Building a superpotential for a linear potential with an exponential centre, one function at a time

In the continuum in three dimensions, H = −∇² + V(r) (ħ = 1, mass ½), with V(r) = r + 8e^(−3r). Bound the lowest level E with ℓ = 0 and with ℓ = 1 by factorizing H. Errors are relative to the kinetic energy.

Bounds are rounded outwards (lower ones down, upper ones up). Errors come from the printed numbers, unless stated otherwise.

For ℓ = 0 and any φ(r), let A = d/dr − 1/r + φ. On reduced radial functions H = A†A + L, where L = V + φ′ + 2φ/r − φ², so E ≥ inf L (Barta), as A†A ≥ 0. If the solution of Au = 0 has a finite norm and energy, it gives the upper bound ⟨L⟩. Maximizing inf L is a convex problem. Of 32 candidate terms, each step adds the one that does best and can be rounded and proved in interval arithmetic, with near ties going to the shorter formula. A few of the others, picked by rank, are compared with it, using unrounded and uncertified optima. The tables give each step's bounds, L at a few radii, and the time to round and prove the lower bound. Errors are measured from the middle of the node count's interval.

1. Alone, r/√(25 + r²) leaves an error of 21%. Using r/(25 + r²) instead would make it 1.4 times as large, and using r e^(−0.04r²) instead would make it 1.5 times as large. With φ = 2.5r/√(25 + r²), L = r + 7.5/√(25 + r²) − 6.25r²/(25 + r²) − 2.5r²/(25 + r²)^(3/2) + 8e^(−3r) ≥ 2.469, tightest at r ≈ 1.6. Here u = r exp(−2.5√(25 + r²)).
2. Adding r e^(−2r) removes 74% of the error. That gain would be 80% as large with r e^(−r²), under 1% with e^(−r) and under 1% with a constant. With φ = 2.48r/√(25 + r²) − 1.2r e^(−2r), L = r + 7.44/√(25 + r²) − 6.1504r²/(25 + r²) − 2.48r²/(25 + r²)^(3/2) − 3.6e^(−2r) + 2.4r e^(−2r) + 5.952r²e^(−2r)/√(25 + r²) + 8e^(−3r) − 1.44r²e^(−4r) ≥ 2.567, tightest at r ≈ 1.1 and 3.0. Here u = r exp(−2.48√(25 + r²) − 0.3e^(−2r) − 0.6r e^(−2r)).
3. Adding r e^(−4r²) removes 50% of the error. That gain would be 89% as large with r/(1 + r²), 40% with a constant and under 1% with 1/r. With φ = 2.465r/√(25 + r²) − 1.37r e^(−2r) − 0.35r e^(−4r²), φ′ = 61.625/(25 + r²)^(3/2) + 1.37(2r − 1)e^(−2r) + 0.35(8r² − 1)e^(−4r²) and L ≥ 2.584, tightest at r ≈ 1.1 and 3.0.
4. Adding r/(1 + r²) removes 42% of the error. That gain would be 99% as large with r e^(−r). With φ = 2.35r/√(25 + r²) − 1.7r e^(−2r) − 0.23r e^(−4r²) + 0.124r/(1 + r²), φ′ = 58.75/(25 + r²)^(3/2) + 1.7(2r − 1)e^(−2r) + 0.23(8r² − 1)e^(−4r²) − 0.124(1 + r)(r − 1)/(1 + r²)² and L ≥ 2.5911, tightest at r ≈ 1.1 and 2.4.
5. Adding r e^(−0.5r) removes 95% of the error. That gain would be 95% as large with r/√(4 + r²). With φ = 2.582r/√(25 + r²) − 2.684r e^(−2r) + 0.013r e^(−4r²) + 0.8227r/(1 + r²) − 0.4448r e^(−0.5r), φ′ = 64.55/(25 + r²)^(3/2) + 2.684(2r − 1)e^(−2r) + 0.013(1 − 8r²)e^(−4r²) − 0.8227(1 + r)(r − 1)/(1 + r²)² + 0.2224(r − 2)e^(−0.5r) and L ≥ 2.60054, tightest at r ≈ 0.99, 1.9 and 3.1.

A validated node count gives 2.60102331 < E < 2.60102332, with a kinetic energy near 0.624.
step | lower | error | upper | error | L(0.3) | L(1) | L(1.7) | L(2.5) | L(4) | time
1 | 2.469 | 21% | 2.624 | 3.7% | 5.026 | 2.610 | 2.472 | 2.507 | 2.580 | 20 ms
2 | 2.567 | 5.5% | 2.6022 | 0.19% | 3.453 | 2.571 | 2.592 | 2.577 | 2.618 | 30 ms
3 | 2.584 | 2.7% | 2.601068 | 0.0072% | 2.643 | 2.592 | 2.607 | 2.593 | 2.641 | 60 ms
4 | 2.5911 | 1.6% | 2.60123 | 0.033% | 2.6524 | 2.5949 | 2.5985 | 2.5918 | 2.7340 | 70 ms
5 | 2.60054 | 0.077% | 2.6010263 | 0.00048% | 2.60123 | 2.60056 | 2.60062 | 2.60088 | 2.61049 | 0.1 s

Refitting without one term multiplies the final unrounded error by 210 (r/√(25 + r²)), 55 (r e^(−2r)), 1.4 (r e^(−4r²)), 24 (r/(1 + r²)) and 21 (r e^(−0.5r)).

For ℓ = 1, L = V + φ′ + 4φ/r − φ².

1. Alone, r/√(25 + r²) leaves an error of 2.2%. Using r e^(−0.1r) instead would make it 1.7 times as large, and using r e^(−0.01r²) instead would make it 2.7 times as large. With φ = 2.45r/√(25 + r²), L = r + 12.25/√(25 + r²) − 6.0025r²/(25 + r²) − 2.45r²/(25 + r²)^(3/2) + 8e^(−3r) ≥ 3.398, tightest at r ≈ 1.7 and 3.3. Here u = r² exp(−2.45√(25 + r²)).
2. Adding r e^(−r²) removes 52% of the error. That gain would be 33% as large with r e^(−2r). With φ = 2.433r/√(25 + r²) − 0.13r e^(−r²), L = r + 12.165/√(25 + r²) − 5.919489r²/(25 + r²) − 2.433r²/(25 + r²)^(3/2) + 8e^(−3r) − 0.65e^(−r²) + 0.26r²e^(−r²) + 0.63258r²e^(−r²)/√(25 + r²) − 0.0169r²e^(−2r²) ≥ 3.41, tightest at r ≈ 1.3 and 3.0. Here u = r² exp(−2.433√(25 + r²) − 0.065e^(−r²)).
3. Adding r e^(−4r²) removes 24% of the error. That gain would be 28% as large with r e^(−2r). With φ = 2.4273r/√(25 + r²) − 0.16r e^(−r²) − 0.59r e^(−4r²), φ′ = 60.6825/(25 + r²)^(3/2) + 0.16(2r² − 1)e^(−r²) + 0.59(8r² − 1)e^(−4r²) and L ≥ 3.4127, tightest at r ≈ 1.3 and 2.9.

A validated node count gives 3.421192 < E < 3.421193, with a kinetic energy near 1.06.
step | lower | error | upper | error | L(0.7) | L(1.5) | L(2.2) | L(3.1) | L(5) | time
1 | 3.398 | 2.2% | 3.4224 | 0.11% | 3.981 | 3.401 | 3.407 | 3.401 | 3.558 | 20 ms
2 | 3.41 | 1.1% | 3.42152 | 0.031% | 3.680 | 3.413 | 3.415 | 3.410 | 3.589 | 40 ms
3 | 3.4127 | 0.80% | 3.42135 | 0.015% | 3.546 | 3.4162 | 3.4163 | 3.4134 | 3.599 | 60 ms

These factorizations alone put the excitation energy between 0.8116 and 0.8209.